Weighted cluster bounds for the t–J model on the breathing kagome lattice at n = 5/6

Spin-½ electrons move on an infinite two-dimensional lattice with sites A, B and C in each cell, and the operators c are projected so that no site is doubly occupied. Each cell's bonds, with the far end's cell offset in brackets, are of two types:
  α (up triangles): A–B, A–C, B–C, with t = −1, J = 0.4
  β (down triangles): B–A(1,0), C–A(0,1), B–C(1,−1), with t = −0.8, J = 0.26
Each site has four bonds.

  H = Σ_bonds [−t T_ij + J(S_i·S_j − (1/4) n_i n_j)],

with T_ij = Σ_σ (c†_iσ c_jσ + h.c.), n_i = n_i↑ + n_i↓ and S_i the spin at i. There are n = 5/6 electrons per site, or 5/2 per cell, and e is the ground-state energy per site. How well do clusters of 2 to 10 sites bound e from below?

Bounds are rounded outwards (lower ones down, upper ones up), and a tiny safety margin can shift even round values. Unless stated otherwise, gaps and percentages come from the printed numbers.

Single bonds. Sharing each site's terms equally among its bonds writes H − μ Σ n_i, with μ = 2.4, as a sum of two-site operators h.
  α, 3 per cell: h = T_12 + 0.4 S_1·S_2 − 0.1 n_1 n_2 − 0.6(n_1 + n_2). With N = 0 to 2 electrons the lowest levels are 0, −1.6 and −1.6.
  β, 3 per cell: h = 0.8 T_12 + 0.26 S_1·S_2 − 0.065 n_1 n_2 − 0.6(n_1 + n_2). The levels are 0, −1.4 and −1.46.
A cell has ⟨Σ n_i⟩ = 2.5, so e ≥ [3 × (−1.6) + 3 × (−1.46) + 2.4 × 2.5]/3 = −1.0600.

Upper bounds come from trial states. Uncorrelated sites, filled at random, have energy −11/96. A Fermi sea with one fixed spin direction on each site in a doubled cell (a net spin of 0.25 per site, densities that differ by up to 0.30 on equivalent sites) gives e ≤ −0.5121. Separate strips holding 8/9 of the bonds, in matrix-product states of bond dimension 120, give e ≤ −0.6078. A gap is the distance from a lower bound to −0.6078, relative to the energy −11/96 + 0.6078 ≈ 0.4932 gained over the uncorrelated sites.

Anderson's clusters. Averaging a ground state over the lattice's symmetries keeps its energy and gives equivalent terms equal means. All sites are equivalent. So if a cluster operator h has the same total coefficient, for each type of term, as one cell of H − μ Σ n_i, then 3e − 2.5μ = ⟨h⟩, which is at least the lowest level λ of h over all sectors of particle number and Sᶻ. Each bound has its own best μ, and a cluster's means refer to a mixture of the lowest states of h with the right density. The table gives the lower bound on e when each total is shared equally, and when the shares are optimized. Sites are named by position, so B10 is site B of cell (1,0).
row | sites | shape | bonds | largest sector | equal weights | optimized | gap | seconds
(a) | A01 B01 C10 | path | 1α 1β | 6 | −0.9779 | −0.9629 | 72% | <0.1
(b) | A00 B00 C00 A01 | triangle, one dangling site | 3α 1β | 12 | −0.8908 | −0.8513 | 49% | <0.1
(c) | A01 B01 C01 C10 A11 | two triangles | 3α 3β | 30 | −0.7877 | −0.7510 | 29% | <0.1
(d) | A00 B00 C00 A01 B01 C01 | two triangles | 6α 1β | 90 | −1.0254 | −0.8224 | 44% | <0.1
(e) | A01 B01 C01 A10 C10 A11 | two triangles, one dangling site | 4α 3β | 90 | −0.8349 | −0.7413 | 27% | 0.2
(f) | A01 B01 C01 A10 B10 C10 A11 | three triangles | 6α 3β | 210 | −0.7926 | −0.7204 | 23% | 0.2
(g) | A00 B00 C00 A01 B01 C01 A10 C10 | two triangles, 6-ring | 7α 3β | 560 | −0.8042 | −0.7830 | 36% | 0.6
(h) | A01 B01 C01 A10 B10 C10 A11 B11 | three triangles, one dangling site | 7α 3β | 560 | −0.8174 | −0.7073 | 20% | 0.8
(i) | A00 B00 C00 A01 B01 C01 A10 B10 C10 | three triangles, 6-ring | 9α 3β | 1680 | −0.8046 | −0.7711 | 33% | 0.8
(j) | A01 B01 C01 A10 B10 C10 A11 B11 C11 | four triangles | 9α 3β | 1680 | −0.7973 | −0.6939 | 17% | 1
(k) | A01 B01 C01 A02 B02 C02 C10 A11 B11 C11 | four triangles, 6-ring | 9α 5β | 4200 | −0.7619 | −0.6966 | 18% | 8
(l) | A01 B01 C01 A02 B02 C10 A11 B11 C11 A12 | four triangles, 6-ring | 7α 7β | 4200 | −0.7485 | −0.6957 | 18% | 26
With equal weights (d), (e), (f), (g), (h), (i) and (j) each lose to some smaller cluster. Optimized, (e) with 6 sites beats every equal-weight row.

Number the sites as listed, from 1. Row (a) has bonds α 12, β 23. Its optimized weights, at μ = 2.74, round to
  h = 3 T_12 + 2.4 T_23 + 1.2 S_1·S_2 + 0.78 S_2·S_3 − 0.3 n_1 n_2 − 0.195 n_2 n_3 − 2.26 n_1 − 3.88 n_2 − 2.08 n_3.
With 0, 1, 2, … electrons the lowest levels are about 0.00, −6.97, −9.740, −9.737. The proved minimum gives e ≥ [−9.7401 + 2.74 × 2.5]/3 ≥ −0.9634. A separate certificate, not shown, has less rounded coefficients, and its own minimum over all particle numbers gives −0.9629.

Row (c) has bonds α 12 13 23, β 24 25 45. Its optimized weights, at μ = 2.02, round to
  h = 2.03(T_12 + T_23)/2 + 0.97 T_13 + 1.73(T_24 + T_25)/2 + 0.67 T_45 + 0.63(S_1·S_2 + S_2·S_3)/2 + 0.57 S_1·S_3 + 0.35(S_2·S_4 + S_2·S_5)/2 + 0.43 S_4·S_5 − 0.52(n_1 n_2 + n_2 n_3)/2 + 0.22 n_1 n_3 − 0.71(n_2 n_4 + n_2 n_5)/2 + 0.515 n_4 n_5 − 2.37(n_1 + n_3)/2 − 1.53 n_2 − 2.16(n_4 + n_5)/2.
The levels are about 0.00, −2.90, −5.12, −7.01, −7.309, −7.305. The proved minimum gives e ≥ [−7.3090 + 2.02 × 2.5]/3 = −0.7530. A separate certificate with less rounded coefficients gives −0.7510.

Row (e) has bonds α 12 13 23 45, β 25 26 56. Its optimized weights, at μ = 1.92, round to
  h = 1.7(T_12 + T_23)/2 + 0.83 T_13 + 0.47 T_45 + 0.92 T_25 + 0.84 T_26 + 0.64 T_56 + 0.7(S_1·S_2 + S_2·S_3)/2 + 0.49 S_1·S_3 + 0.01 S_4·S_5 + 0.16 S_2·S_5 + 0.22 S_2·S_6 + 0.4 S_5·S_6 − 0.82(n_1 n_2 + n_2 n_3)/2 + 0.24 n_1 n_3 + 0.28 n_4 n_5 − 0.38 n_2 n_5 + 0.125 n_2 n_6 + 0.06 n_5 n_6 − 1.42(n_1 + n_3)/2 − 1.37 n_2 − 0.53 n_4 − 1.36 n_5 − 1.08 n_6.
The levels are about 0.00, −2.68, −4.67, −6.40, −6.999, −7.027, −6.93. The proved minimum gives e ≥ [−7.0268 + 1.92 × 2.5]/3 ≥ −0.7423. A separate certificate with less rounded coefficients gives −0.7413.

Row (j) has bonds α 12 13 23 45 46 56 78 79 89, β 26 27 67. In its certificate, at μ = 1.65, h is the sum over rows of the coefficient times the average of the operators.
operators | equal share | mean at equal shares (uncertified) | optimized coefficient, rounded
T_ij on α bonds, total 3:
  T_12, T_23, T_46, T_56, T_78, T_79 | 2/3 | −0.19 | 2.46
  T_13, T_45, T_89 | 1/3 | −0.15 | 0.54
S_i·S_j on α bonds, total 1.2:
  S_1·S_2, S_2·S_3, S_4·S_6, S_5·S_6, S_7·S_8, S_7·S_9 | 2/3 | −0.01 | 0.81
  S_1·S_3, S_4·S_5, S_8·S_9 | 1/3 | −0.53 | 0.39
n_i n_j on α bonds, total −0.3:
  n_1 n_2, n_2 n_3, n_4 n_6, n_5 n_6, n_7 n_8, n_7 n_9 | 2/3 | 0.60 | 1.1
  n_1 n_3, n_4 n_5, n_8 n_9 | 1/3 | 0.83 | −1.4
n_i, total −4.95:
  n_1, n_3, n_4, n_5, n_8, n_9 | 2/3 | 0.91 | 0.36
  n_2, n_6, n_7 | 1/3 | 0.67 | −5.31
The terms that leave no choice add 2.4(T_26 + T_27 + T_67)/3 + 0.78(S_2·S_6 + S_2·S_7 + S_6·S_7)/3 − 0.195(n_2 n_6 + n_2 n_7 + n_6 n_7)/3.
The levels are about 0.00, −2.68, −5.37, −6.211, −6.204, −6.183, −6.205, −6.208, −6.206, −5.94. The proved minimum gives e ≥ [−6.2114 + 1.65 × 2.5]/3 ≥ −0.6955. A separate certificate with less rounded coefficients gives −0.6939. Equal weights let ⟨S_1·S_2⟩ exceed ⟨S_1·S_3⟩ by 0.52, and the optimum brings both to about −0.11.

Reweighting (j) gains 0.1034, or 55% of its gap at equal weights. By the unrounded bounds of separate runs, reweighting only n_i gives 90% of that gain, only n_i n_j gives 83%, only S_i·S_j gives 5% and only T_ij gives 2%. Reweighting all but n_i gives 90%, all but n_i n_j gives 97%, all but S_i·S_j gives over 99% and all but T_ij gives 96%.

The gap 0.0861 of (j) splits among the terms of H by the difference of their uncertified means:
term | coefficient per site | mean in the bound | in the best trial state | part of the gap
T_ij on α bonds | 1 | −0.2758 | −0.2659 | 0.010
T_ij on β bonds | 0.8 | −0.3036 | −0.2067 | 0.078
S_i·S_j on α bonds | 0.4 | −0.1148 | −0.1053 | 0.004
n_i n_j on α bonds | −0.1 | 0.6732 | 0.6736 | −0.00004
S_i·S_j on β bonds | 0.26 | −0.0708 | −0.0884 | −0.005
n_i n_j on β bonds | −0.065 | 0.6707 | 0.6791 | −0.001

Result: −0.6939 ≤ e ≤ −0.6078, a gap of 17%. The lower bound comes from the separate certificate for row (j). The best mean-field energy found, −0.5121, is too high by 0.0957 to 0.1818.